A correlation in the four-state Potts ferromagnet on the NbO net

The infinite NbO net has sites A, B and C in each cell (x,y,z). The bonds are A–B, A–B(−1,−1,0), A–C, A–C(−1,0,−1), B–C(0,1,0), B–C(0,0,−1) and their translates, where a bare letter means cell 0. Each site has one of the colours a, b, c, d, and δᵢⱼ is 1 for equal colours and 0 otherwise. The Boltzmann weight has a factor 2^δᵢⱼ for each bond. Bound ⟨δᵢⱼ⟩ on sites B and C(0,1,0), averaged over the lattice's symmetries, in any periodic Gibbs state.

Bounds are rounded outwards (lower ones down, upper ones up), and the gaps between them come from the printed numbers.

Averaging over lattice symmetries and permuting the colours keeps a state Gibbs. In a Gibbs state any finite set of free sites has Boltzmann probabilities given its boundary (the Dobrushin–Lanford–Ruelle equations), but the boundary's distribution is unknown. So any quantity's average lies between its least and greatest conditional mean, and terms that average to zero by symmetry may be added to it first. The tables give these conditional means, with one boundary state for each distinct row of means, and in each ⟨X⟩ is the wanted average.

Let site 0 = A be free, with the boundary 1 = B, 2 = B(−1,−1,0), 3 = C, 4 = C(−1,0,−1). Take X = (δ₀₁ + δ₀₂ + δ₀₃ + δ₀₄)/4.
boundary | odds a:b:c:d | X
aaaa | 16:1:1:1 | 16/19
aaab | 8:2:1:1 | 13/24
aabb | 4:4:1:1 | 2/5
aabc | 4:2:2:1 | 1/3
abcd | 1:1:1:1 | 1/4
X is least at abcd, so ⟨X⟩ ≥ 1/4. X is greatest at aaaa, so ⟨X⟩ ≤ 16/19.

Let sites 0 = B(−1,−1,0) and 1 = A be free, with the boundary 2 = A(−1,−1,0), 3 = C(−1,0,0), 4 = C(−1,−1,−1), 5 = B, 6 = C, 7 = C(−1,0,−1). Take X = δ₀₁ and Y = (δ₀₂ + δ₀₃ + δ₀₄ + δ₁₅ + δ₁₆ + δ₁₇)/6. By symmetry ⟨X⟩ = ⟨Y⟩.
boundary | X | Y | X − (2/5)(X − Y) | X + (5/4)(X − Y)
aaaaaa | 67/94 | 38/47 | 0.751 | 223/376
aaaaab | 18/31 | 58/93 | 0.598 | 0.527
aaaabb | 2/5 | 17/30 | 0.467 | 0.192
aaaabc | 3/7 | 151/294 | 0.463 | 0.322
aaabbb | 36/139 | 96/139 | 0.432 | −0.281
aaabbc | 30/103 | 56/103 | 0.392 | −0.024
aaabcd | 4/13 | 44/91 | 0.378 | 0.088
aabaab | 22/43 | 58/129 | 0.487 | 0.589
aabaac | 42/85 | 38/85 | 0.475 | 0.553
aababb | 18/41 | 52/123 | 0.433 | 0.459
aababc | 30/71 | 76/213 | 0.396 | 0.505
aabacc | 30/79 | 97/237 | 0.392 | 0.343
aabacd | 2/5 | 37/105 | 0.381 | 0.460
aabbcc | 26/77 | 92/231 | 0.362 | 0.262
aabbcd | 6/17 | 23/68 | 59/170 | 0.371
aabccd | 6/19 | 15/38 | 0.3474 | 0.217
abcabc | 13/31 | 9/31 | 0.368 | 0.581
abcabd | 24/61 | 52/183 | 0.350 | 0.530
X − (2/5)(X − Y) is least at aabbcd, so ⟨X⟩ ≥ 59/170. X + (5/4)(X − Y) is greatest at aaaaaa, so ⟨X⟩ ≤ 223/376.

Using every such identity gives a linear program for the boundary states' probabilities. Each row below adds one set of free sites, which replaces any that it contains. Gaps are relative to |⟨δᵢⱼ⟩ − 1/4|, the distance from random states, which is 0.152 at the Monte Carlo estimate ⟨δᵢⱼ⟩ ≈ 0.402.
region added | unknowns | ⟨δᵢⱼ⟩ ≥ | ⟨δᵢⱼ⟩ ≤ | gap | time
each single site | 7 | 0.250 | 0.843 | 390% | <0.01 s
B(−1,−1,0), A | 50 | 0.349 | 0.590 | 159% | 0.02 s
A, B, A(1,1,0) | 539 | 0.362 | 0.553 | 126% | 0.9 s
C(−1,−1,−1), B(−1,−1,0), A | 1,350 | 0.373 | 0.501 | 84% | 4 s

In row 2, the range is [0.258, 0.713] from one region and its own symmetries alone, the same with identities between single sites and [0.349, 0.590] with those between pairs. The largest shifts, in total variation, that each neighbour alone can cause in a site's distribution sum to as much as 4×4/15 ≈ 1.07, so Dobrushin's criterion does not apply. With the weight 2^(δᵢⱼ) changed to w^(δᵢⱼ), row 2 gives [0.288, 0.305] at w = 5/4, [0.315, 0.379] at w = 3/2, [0.381, 0.897] at w = 3 and [0.405, 0.989] at w = 5.